Squares of spin sums for a Heisenberg magnet on a graph of six sites and nine bonds

Site i has spin sᵢ and spin vector Sᵢ (ħ = 1). Enclose the lowest eigenvalue E₀ of
  (a) H = S₁·S₂ + 2S₁·S₃ + S₂·S₄ + 2S₂·S₅ + S₃·S₄ + 2S₃·S₅ + 2S₃·S₆ + S₄·S₅ + 2S₅·S₆, with all spins 7/2
  (b) H = S₁·S₂ + S₁·S₃ + S₂·S₄ + S₂·S₅ + S₃·S₄ + S₃·S₅ + S₃·S₆ + S₄·S₅ + S₅·S₆, with all spins 3/2
  (c) H = 5S₁·S₂ + 2S₁·S₃ + S₂·S₄ + S₂·S₅ + 5S₃·S₄ + 2S₃·S₅ + 2S₃·S₆ + S₄·S₅ + S₅·S₆, with spin 2 on sites 1, 2 and 3; 5/2 on sites 4, 5 and 6

Bounds are rounded outwards (lower ones down, upper ones up). Percentages come from the rounded numbers as printed, and those for product states are rounded up.

(a) Each Sᵢ² is a number, so any diagonal may be added to the matrix of couplings. The diagonal (3, 7/2, 5, 3/2, 7/2, 2) makes it positive semidefinite:
  2H + 3S₁² + (7/2)S₂² + 5S₃² + (3/2)S₄² + (7/2)S₅² + 2S₆² = 2(S₃ + S₅ + S₆)² + (1/3)(3S₁ + S₂ + 2S₃)² + (1/6)(4S₂ + 2S₄ + 3S₅)² + (1/18)(3S₂ − 4S₃ − 2S₄)² + (1/63)(7S₃ + 5S₄)² + (3/14)S₄².
So E₀ ≥ −[3·(63/4) + (7/2)·(63/4) + 5·(63/4) + (3/2)·(63/4) + (7/2)·(63/4) + 2·(63/4)]/2 = −2331/16 = −145.6875. Not every square can vanish:
  (S₃ + S₅ + S₆)² ≥ 3/4, as its spin is at least 1/2.
  (7S₃ + 5S₄)² ≥ 63. With A = S₃ and B = S₄ it equals 35(A + B)² + 14A² − 10B², which is least when A + B, A and B have the spins 0, 7/2 and 7/2.
  S₄² ≥ 63/4, as its spin is at least 7/2.
This adds [2·(3/4) + (1/63)·63 + (3/14)·(63/4)]/2, and E₀ ≥ −571/4 = −142.75.

For an upper bound, take coherent spins in a plane, with sites 1 to 6 at 0°, 150°, 180°, 0°, 300°, 60°. Each bond gives its coupling times sᵢsⱼ times a cosine. Leaving out any zeros, ⟨H⟩ = (49/4)·(−√3/2) + (49/2)·(−1) + (49/4)·(−√3/2) + (49/2)·(−√3/2) + (49/4)·(−1) + (49/2)·(−1/2) + (49/2)·(−1/2) + (49/4)·(1/2) + (49/2)·(−1/2) = −539/8 − 49√3/2 ≤ −109.8102. For classical vectors of lengths sᵢ the same identity gives H ≥ −1813/16, so no product state is more than 3.2% deeper.

To do better, take the state with
  S₁ + S₄ + S₅ (spin 21/2) and S₂ + S₃ (spin 7) coupled to spin 7/2 down, with scalar product −161/2 and ⟨S₁ᶻ⟩ = ⟨S₄ᶻ⟩ = ⟨S₅ᶻ⟩ = −161/54, ⟨S₂ᶻ⟩ = ⟨S₃ᶻ⟩ = 49/18
  S₆ᶻ = 7/2
In a group of sites at its largest spin p, Sᵢ acts as sᵢ/p times the group's spin, and an inner bond gives sᵢsⱼ. The moments follow from a rule: if spins p and q are coupled to total spin S with Sᶻ = S, the first has the mean z component [S(S+1) + p(p+1) − q(q+1)]/(2S + 2). A bond between separate factors of the state gives ⟨Sᵢᶻ⟩⟨Sⱼᶻ⟩. This gives ⟨H⟩ = −161/12 + 2·(−161/12) − 161/12 + 2·(−161/12) − 161/12 + 2·(−161/12) + 2·(49/18)·(7/2) + 49/4 + 2·(−161/54)·(7/2) = −5957/54 ≤ −110.3148.

Hence −142.75 ≤ E₀ ≤ −110.3148, a gap of 29% of the trial energy's depth below the spectrum's mean (at 0).

(b) The diagonal (2, 2, 3, 2, 2, 1) makes the couplings positive semidefinite:
  2H + 2S₁² + 2S₂² + 3S₃² + 2S₄² + 2S₅² + S₆² = (S₃ + S₅ + S₆)² + (S₂ + S₄ + S₅)² + (S₁ + S₂)² + (S₁ + S₃)² + (S₃ + S₄)².
So E₀ ≥ −[2·(15/4) + 2·(15/4) + 3·(15/4) + 2·(15/4) + 2·(15/4) + 15/4]/2 = −45/2 = −22.5. Also
  (S₃ + S₅ + S₆)² ≥ 3/4, as its spin is at least 1/2.
  (S₂ + S₄ + S₅)² ≥ 3/4, as its spin is at least 1/2.
This adds [3/4 + 3/4]/2, and E₀ ≥ −87/4 = −21.75.

For an upper bound, take coherent spins in a plane, with sites 1 to 6 at 0°, 180°, 180°, 30°, 300°, 60°. Then ⟨H⟩ = (9/4)·(−1) + (9/4)·(−1) + (9/4)·(−√3/2) + (9/4)·(−1/2) + (9/4)·(−√3/2) + (9/4)·(−1/2) + (9/4)·(−1/2) + (9/4)·(−1/2) = −9 − 9√3/4 ≤ −12.8971. For classical vectors the same identity gives H ≥ −27/2, so no product state is more than 4.7% deeper.

To do better, take the state with
  S₁ + S₄ (spin 3) and S₂ + S₃ (spin 3) coupled to spin 0, with scalar product −12
  the singlet S₅·S₆ = −15/4
This gives ⟨H⟩ = −3 − 3 − 3 − 3 − 15/4 = −63/4 = −15.75.

Hence −21.75 ≤ E₀ ≤ −15.75, a gap of 38% of the trial energy's depth below the spectrum's mean (at 0). Numerically (uncertified) E₀ ≈ −16.9891, so the lower bound has 79% of the slack.

(c) The diagonal (7, 8, 11, 4, 1, 2) makes the couplings positive semidefinite:
  2H + 7S₁² + 8S₂² + 11S₃² + 4S₄² + S₅² + 2S₆² = (1/2)(2S₃ + S₅ + 2S₆)² + (1/7)(7S₁ + 5S₂ + 2S₃)² + (1/2)(2S₂ + 2S₃ + 2S₄ + S₅)² + (1/2)(−S₂ + 3S₃ + 2S₄)² + (27/14)(S₂ − S₃)².
So E₀ ≥ −[7·6 + 8·6 + 11·6 + 4·(35/4) + 35/4 + 2·(35/4)]/2 = −869/8 = −108.625. Also
  (2S₃ + S₅ + 2S₆)² ≥ 11/4. With A = S₃ + S₆ and B = S₅ it equals 2(A + B)² + 2A² − B², which is least when the spins are 1, 3/2 and 5/2.
  (2S₂ + 2S₃ + 2S₄ + S₅)² ≥ 11/4. With A = S₂ + S₃ + S₄ and B = S₅ it equals 2(A + B)² + 2A² − B², which is least when the spins are 1, 3/2 and 5/2.
  (S₂ − S₃)² ≥ 4. With A = S₂ and B = S₃ it equals −(A + B)² + 2A² + 2B², which is least when the spins are 4, 2 and 2.
This adds [(1/2)·(11/4) + (1/2)·(11/4) + (27/14)·4]/2, and E₀ ≥ −2895/28 ≥ −103.3929.

For an upper bound, take coherent spins in a plane, with sites 1 to 6 at 0°, 180°, 180°, 0°, 330°, 30°. Then ⟨H⟩ = 20·(−1) + 8·(−1) + 5·(−1) + 5·(−√3/2) + 25·(−1) + 10·(−√3/2) + 10·(−√3/2) + (25/4)·(√3/2) + (25/4)·(1/2) = −439/8 − 75√3/8 ≤ −71.1129. For classical vectors the same identity gives H ≥ −591/8, so no product state is more than 3.9% deeper.

To do better, take the state with
  S₂ + S₃ (spin 4) and S₁ + S₄ (spin 9/2) coupled to spin 1/2 up, with scalar product −22 and ⟨S₁ᶻ⟩ = 22/27, ⟨S₂ᶻ⟩ = ⟨S₃ᶻ⟩ = −2/3, ⟨S₄ᶻ⟩ = 55/54
  the singlet S₅·S₆ = −35/4
This gives ⟨H⟩ = 5·(−44/9) + 2·(−44/9) − 55/9 + 5·(−55/9) − 35/4 = −2867/36 ≤ −79.6388.

Hence −103.3929 ≤ E₀ ≤ −79.6388, a gap of 30% of the trial energy's depth below the spectrum's mean (at 0). Numerically E₀ ≈ −86.6206, so the lower bound has 71% of the slack.